One electron on the bare nuclei of C₅H₆O (SMILES C#CC1COC1)

The 12 nuclei of C₅H₆O are fixed by this idealized Z-matrix, in bohr and degrees:
C1
C2 C1 2.27
C3 C2 2.73 C1 180
C4 C3 2.9 C2 116.5
O5 C4 2.74 C3 91.5 C2 −130
C6 O5 2.74 C4 90 C3 14
H7 C1 2.01 C2 180
H8 C3 2.07 C2 112.5 C4 132
H9 C4 2.07 C3 117 C2 −16
H10 C4 2.07 C3 115 C2 115
H11 C6 2.07 C3 117 C2 16
H12 C6 2.07 C3 115 C2 −115
One nonrelativistic electron in ℝ³ has H = −½Δ − Σ Zᵢ/rᵢ in atomic units. We enclose the deepest levels of this ion, C₅H₆O⁴³⁺.

Bounds are rounded outwards (lower ones down, upper ones up). Percentages come from the printed numbers.

Near a nucleus Z, the other 11 attract by Φ + U₁ + U₂ + …, where the multipole Uₗ has the angular mean square (Mₗrˡ)²/(2l+1), so M₁ is the field. Its 1s level should be near e = −Z²/2 − Φ. Distances are shown rounded, but all sums use them unrounded.
C1: Φ = 6/2.27 + 6/5 + 2×6/6.81 + 8/8.39 + 1/2.01 + 1/6.10 + 1/6.66 + 2×1/8.17 + 1/6.67 ≈ 7.765, so e ≈ −25.765. The fields, 1.2 from C2, 0.25 from H7, 0.24 from C3, 0.13 from C4 and 7 more, combine to M₁ = 1.59; M₂ = 0.735 and M₃ = 0.179.
C2: Φ = 6/2.27 + 6/2.73 + 2×6/4.79 + 8/6.30 + 1/4.28 + 1/4.01 + 1/5.13 + 2×1/6.19 + 1/5.14 ≈ 9.812, so e ≈ −27.812. The fields, 1.2 from C1, 0.81 from C3, 0.26 from C4, 0.26 from C6 and 7 more, combine to M₁ = 0.460; M₂ = 0.922 and M₃ = 0.114.
C3: Φ = 6/5 + 6/2.73 + 6/2.9 + 8/4.04 + 6/2.90 + 1/7.01 + 1/2.07 + 2×1/4.26 + 2×1/4.22 ≈ 11.083, so e ≈ −29.083. The fields, 0.81 from C2, 0.71 from C4, 0.71 from C6, 0.49 from O5 and 7 more, combine to M₁ = 1.08; M₂ = 0.367 and M₃ = 0.254.
C4: Φ = 6/6.81 + 6/4.79 + 6/2.9 + 8/2.74 + 6/3.87 + 1/8.70 + 1/4.16 + 2×1/2.07 + 1/5.11 + 1/5.53 ≈ 10.370, so e ≈ −28.370. The fields, 1.1 from O5, 0.71 from C3, 0.40 from C6, 0.26 from C2 and 7 more, combine to M₁ = 1.61; M₂ = 0.308 and M₃ = 0.246.
O5: Φ = 6/8.39 + 6/6.30 + 6/4.04 + 2×6/2.74 + 1/10.3 + 1/5.18 + 2×1/3.97 + 1/4.001 + 1/4.005 ≈ 8.826, so e ≈ −40.826. The fields, 0.80 from C4, 0.80 from C6, 0.37 from C3, 0.15 from C2 and 7 more, combine to M₁ = 1.88; M₂ = 0.375 and M₃ = 0.151.
C6: Φ = 6/6.81 + 6/4.79 + 6/2.90 + 6/3.87 + 8/2.74 + 1/8.71 + 1/4.15 + 1/5.11 + 1/5.53 + 2×1/2.07 ≈ 10.366, so e ≈ −28.366. The fields, 1.1 from O5, 0.71 from C3, 0.40 from C4, 0.26 from C2 and 7 more, combine to M₁ = 1.61; M₂ = 0.308 and M₃ = 0.246.

Cutting space into disjoint balls and their exterior, with Neumann conditions, lowers every level. For a nucleus alone in a ball of radius d, the slopes of hydrogen's regular s and p solutions at Zd give floors, in units of Z²: O (d = 0.7) has its first two levels above −0.503×64 and −0.181×64; C (d = 0.9) has its first two levels above −0.504×36 and −0.183×36; H (d = 0.6) has no level under −2.557. In O5's ball the others attract by at most Σ Z/(distance − 0.7) ≈ 6/7.69 + 6/5.60 + 6/3.34 + 2×6/2.04 + 1/9.60 + 1/4.48 + 2×1/3.27 + 2×1/3.30, which rounds up to 11.1. The exterior's potential is harmonic, so it is lowest on some ball's surface. For each ball, here are that attraction, the floors under its first two levels, and the floor under the potential on its surface.
ball | others | first | second | surface
C1 | 10.7 | −28.9 | −17.3 | −17.4
C2 | 13.7 | −31.9 | −20.3 | −20.4
C3 | 15.6 | −33.8 | −22.2 | −22.3
C4, C6 | 14.6 | −32.8 | −21.2 | −21.3
O5 | 11.1 | −43.3 | −22.7 | −22.6
H8 (the worst H) | 13.1 | −15.7 | – | −14.8
So at most 6 levels lie under ρ = −22.7, set by O5's second level, and the ground energy is at least −43.3, against −968 for the united atom.

With that count, Temple's lower bound lies about σ²/(−22.7 − e) under the energy of a trial function with variance σ². A plain 1s has σ² ≈ M₁²/Z² + 9M₂²/2Z⁴ + 45M₃²/Z⁶. The factor 1 + Σ Uₗ(1/(lZ²) + r/((l+1)Z)), over l ≤ L, cancels those multipoles and gains about 9M₁²/4Z⁴ + 15M₂²/2Z⁶ + 525M₃²/8Z⁸.
C1: σ² ≈ 1.59²/36 + 0.735²/288 + 0.179²/1037 ≈ 0.072, and with every remainder bounded it is at most 0.074, costing 0.074/3.07 = 0.024. Polarizing gains 0.0044 + 8.7×10⁻⁵ + 1.3×10⁻⁶, and leaves σ² ≤ 0.0030, 0.00032, 0.00025 for L = 1, 2, 3.
C2: σ² ≈ 0.460²/36 + 0.922²/288 + 0.114²/1037 ≈ 0.0088, and with every remainder bounded it is at most 0.0090, costing 0.0090/5.11 = 0.0018. Polarizing gains 0.00037 + 0.00014 + 5.1×10⁻⁷, and leaves σ² ≤ 0.0031, 3.9×10⁻⁵, 3.0×10⁻⁵ for L = 1, 2, 3.
C3: σ² ≈ 1.08²/36 + 0.367²/288 + 0.254²/1037 ≈ 0.033, and with every remainder bounded it is at most 0.034, costing 0.034/6.38 = 0.0053. Polarizing gains 0.0020 + 2.2×10⁻⁵ + 2.5×10⁻⁶, and leaves σ² ≤ 0.00060, 0.00012, 4.3×10⁻⁵ for L = 1, 2, 3.
C4: σ² ≈ 1.61²/36 + 0.308²/288 + 0.246²/1037 ≈ 0.072, and with every remainder bounded it is at most 0.073, costing 0.073/5.67 = 0.013. Polarizing gains 0.0045 + 1.5×10⁻⁵ + 2.4×10⁻⁶, and leaves σ² ≤ 0.00082, 0.00026, 0.00019 for L = 1, 2, 3.
O5: σ² ≈ 1.88²/64 + 0.375²/910 + 0.151²/5825 ≈ 0.055, and with every remainder bounded it is at most 0.056, costing 0.056/18.1 = 0.0031. Polarizing gains 0.0019 + 4.0×10⁻⁶ + 8.9×10⁻⁸, and leaves σ² ≤ 0.00025, 3.3×10⁻⁵, 2.9×10⁻⁵ for L = 1, 2, 3.
C6: σ² ≈ 1.61²/36 + 0.308²/288 + 0.246²/1037 ≈ 0.072, and with every remainder bounded it is at most 0.073, costing 0.073/5.67 = 0.013. Polarizing gains 0.0045 + 1.5×10⁻⁵ + 2.4×10⁻⁶, and leaves σ² ≤ 0.00082, 0.00026, 0.00019 for L = 1, 2, 3.

Lehmann's method treats the 6 functions together: if (H−λ)(H−ρ) is negative on the span of m of them, m levels lie between λ and ρ. Terms between sites are bounded by Cauchy–Schwarz. This and Ritz's upper bounds take 0.8 s of interval arithmetic. The table has each level's enclosure without polarization, its widths before rounding as L grows, and the best enclosure.
level | near | L=0 | widths at L=1, 2, 3 | best | width/Φ
1 | O5 | [−40.8295, −40.8263] | 1×10⁻⁵, 2×10⁻⁶, 1×10⁻⁶ | [−40.828301, −40.828299] | 2×10⁻⁵%
2 | C3 | [−29.0878, −29.0826] | 9×10⁻⁵, 2×10⁻⁵, 7×10⁻⁶ | [−29.084654, −29.084646] | 7×10⁻⁵%
3 | C4 | [−28.383, −28.369] | 0.0001, 4×10⁻⁵, 3×10⁻⁵ | [−28.37424, −28.37420] | 0.0004%
4 | C6 | [−28.379, −28.365] | 0.0001, 4×10⁻⁵, 3×10⁻⁵ | [−28.37020, −28.37016] | 0.0004%
5 | C2 | [−27.8141, −27.8123] | 0.0006, 9×10⁻⁶, 8×10⁻⁶ | [−27.812817, −27.812809] | 8×10⁻⁵%
6 | C1 | [−25.789, −25.764] | 0.001, 0.0001, 8×10⁻⁵ | [−25.76949, −25.76940] | 0.001%

Only the rounding of the Z-matrix makes Φ differ within {C4, C6}, which symmetry would make equivalent. The C levels spread over at least 3.31, from C3 up to C1. To more digits C1's e is in [−25.7648456, −25.7648455], so level 6 lies between 0.00455 and 0.00465 below it. The balls' −43.3 was 6.1% too low.